Temple's inequality for Rydberg atoms with blockade on a wheel with five spokes

The bonds ⟨ij⟩ are 1–2, 1–5, 1–6, 2–3, 2–6, 3–4, 3–6, 4–5, 4–6, 5–6. Each atom is 0 or 1 (excited, at energy δ), and bonded atoms are never both excited. Each allowed flip has amplitude −g. Enclose the lowest eigenvalue E₀ for
  (a) g = 2; δ = −3 on site 6 and −4 elsewhere
  (b) g = 2; δ = 1 on site 6 and −6 elsewhere
  (c) g = 3; δ = 4

Bounds on energies and overlaps are rounded outwards (lower ones down, upper ones up). Percentages come from the rounded numbers as printed.

(a) No off-diagonal element is positive, so by Perron–Frobenius some ground state is nonnegative and has every symmetry. Up to the site permutations (1 2 3 4 5) and (1 2)(3 5), the amplitudes (with their weights) are ψ₁ on 000000 (1), ψ₂ on 100000 (5), ψ₃ on 000001 (1), ψ₄ on 101000 (5). The weight w counts the configurations that share an amplitude. H is symmetric for the squared norm Σ wψ², and ⟨H⟩ = Σ wψ(Hψ)/Σ wψ². On the amplitudes, H acts as
  (Hψ)₁ = −10ψ₂ − 2ψ₃
  (Hψ)₂ = −2ψ₁ − 4ψ₂ − 4ψ₄
  (Hψ)₃ = −2ψ₁ − 3ψ₃
  (Hψ)₄ = −4ψ₂ − 8ψ₄

Delete row and column 4. What is left maps (5, 3, 3) to (−36, −22, −19), so none of its levels is below the smallest entry-by-entry ratio of the second vector to the first (Barta). By interlacing, the second level of these equations is at least β = −22/3. Then ⟨(H − E₀)(H − β)⟩ ≥ 0 gives E₀ ≥ ⟨H⟩ − σ²/(β − ⟨H⟩), for a state of variance σ² with ⟨H⟩ < β (Temple), while E₀ ≤ ⟨H⟩.

ψ = (3, 3, 1, 4) has Hψ = (−32, −34, −9, −44), and
  ⟨ψ|ψ⟩ = 9 + 45 + 1 + 80 = 135
  ⟨ψ|Hψ⟩ = −96 − 510 − 9 − 880 = −1495
  ⟨Hψ|Hψ⟩ = 1024 + 5780 + 81 + 9680 = 16565
So ⟨H⟩ = −1495/135 = −299/27 ≤ −11.0740 and σ² = 16565/135 − (1495/135)² ≈ 0.0686. In terms of the three sums, Temple's bound is (β⟨ψ|Hψ⟩ − ⟨Hψ|Hψ⟩)/(β⟨ψ|ψ⟩ − ⟨ψ|Hψ⟩), so E₀ ≥ [−(22/3)·(−1495) − 16565]/[−(22/3)·135 + 1495] = −3361/303 ≥ −11.0925.

ψ = (9, 10, 2, 13) has Hψ = (−104, −110, −24, −144), and
  ⟨ψ|ψ⟩ = 81 + 500 + 4 + 845 = 1430
  ⟨ψ|Hψ⟩ = −936 − 5500 − 48 − 9360 = −15844
  ⟨Hψ|Hψ⟩ = 10816 + 60500 + 576 + 103680 = 175572
So ⟨H⟩ = −15844/1430 = −7922/715 ≤ −11.0797 and σ² = 175572/1430 − (15844/1430)² ≈ 0.0174. Then E₀ ≥ [−(22/3)·(−15844) − 175572]/[−(22/3)·1430 + 15844] ≥ −11.0844. This state's squared overlap with the ground state is at least (β − ⟨H⟩)/(β − E₀) (Eckart), and so by the lower bound at least 0.998.

Hence −11.0844 ≤ E₀ ≤ −11.0797, a gap of 0.15% of the trial energy's depth below the best unsymmetrized configuration (at −8). Numerically (uncertified) E₀ ≈ −11.08149, so the lower bound has 62% of the slack.

(b) Now
  (Hψ)₁ = −10ψ₂ − 2ψ₃
  (Hψ)₂ = −2ψ₁ − 6ψ₂ − 4ψ₄
  (Hψ)₃ = −2ψ₁ + ψ₃
  (Hψ)₄ = −4ψ₂ − 12ψ₄

Delete row and column 4. What is left maps (4, 3, 1) to (−32, −26, −7), so β = −26/3.

ψ = (1, 2, 0, 4) has Hψ = (−20, −30, −2, −56), and
  ⟨ψ|ψ⟩ = 1 + 20 + 80 = 101
  ⟨ψ|Hψ⟩ = −20 − 300 − 1120 = −1440
  ⟨Hψ|Hψ⟩ = 400 + 4500 + 4 + 15680 = 20584
So ⟨H⟩ = −1440/101 ≤ −14.2574 and σ² = 20584/101 − (1440/101)² ≈ 0.5278. Then E₀ ≥ [−(26/3)·(−1440) − 20584]/[−(26/3)·101 + 1440] ≥ −14.3519.

ψ = (6, 8, 1, 14) has Hψ = (−82, −116, −11, −200), and
  ⟨ψ|ψ⟩ = 36 + 320 + 1 + 980 = 1337
  ⟨ψ|Hψ⟩ = −492 − 4640 − 11 − 14000 = −19143
  ⟨Hψ|Hψ⟩ = 6724 + 67280 + 121 + 200000 = 274125
So ⟨H⟩ = −19143/1337 ≤ −14.3178 and σ² = 274125/1337 − (19143/1337)² ≈ 0.0283. Then E₀ ≥ [−(26/3)·(−19143) − 274125]/[−(26/3)·1337 + 19143] ≥ −14.3229. This state's squared overlap with the ground state is at least 0.999.

Hence −14.3229 ≤ E₀ ≤ −14.3178, a gap of 0.22% of the trial energy's depth below the best unsymmetrized configuration (at −12). Numerically E₀ ≈ −14.31979, so the lower bound has 61% of the slack.

(c) Now
  (Hψ)₁ = −15ψ₂ − 3ψ₃
  (Hψ)₂ = −3ψ₁ + 4ψ₂ − 6ψ₄
  (Hψ)₃ = −3ψ₁ + 4ψ₃
  (Hψ)₄ = −6ψ₂ + 8ψ₄

Delete row and column 1. What is left maps (4, 1, 3) to (−2, 4, 0), so β = −1/2.

ψ = (4, 2, 1, 1) has Hψ = (−33, −10, −8, −4), and
  ⟨ψ|ψ⟩ = 16 + 20 + 1 + 5 = 42
  ⟨ψ|Hψ⟩ = −132 − 100 − 8 − 20 = −260
  ⟨Hψ|Hψ⟩ = 1089 + 500 + 64 + 80 = 1733
So ⟨H⟩ = −260/42 = −130/21 ≤ −6.1904 and σ² = 1733/42 − (260/42)² ≈ 2.9399. Then E₀ ≥ [−(1/2)·(−260) − 1733]/[−(1/2)·42 + 260] = −1603/239 ≥ −6.7072.

ψ = (13, 5, 4, 2) has Hψ = (−87, −31, −23, −14), and
  ⟨ψ|ψ⟩ = 169 + 125 + 16 + 20 = 330
  ⟨ψ|Hψ⟩ = −1131 − 775 − 92 − 140 = −2138
  ⟨Hψ|Hψ⟩ = 7569 + 4805 + 529 + 980 = 13883
So ⟨H⟩ = −2138/330 = −1069/165 ≤ −6.4787 and σ² = 13883/330 − (2138/330)² ≈ 0.0950. Then E₀ ≥ [−(1/2)·(−2138) − 13883]/[−(1/2)·330 + 2138] ≥ −6.4947. This state's squared overlap with the ground state is at least 0.997.

Hence −6.4947 ≤ E₀ ≤ −6.4787, a gap of 0.25% of the trial energy's depth below the best unsymmetrized configuration (at 0). Numerically E₀ ≈ −6.4843, so the lower bound has 65% of the slack.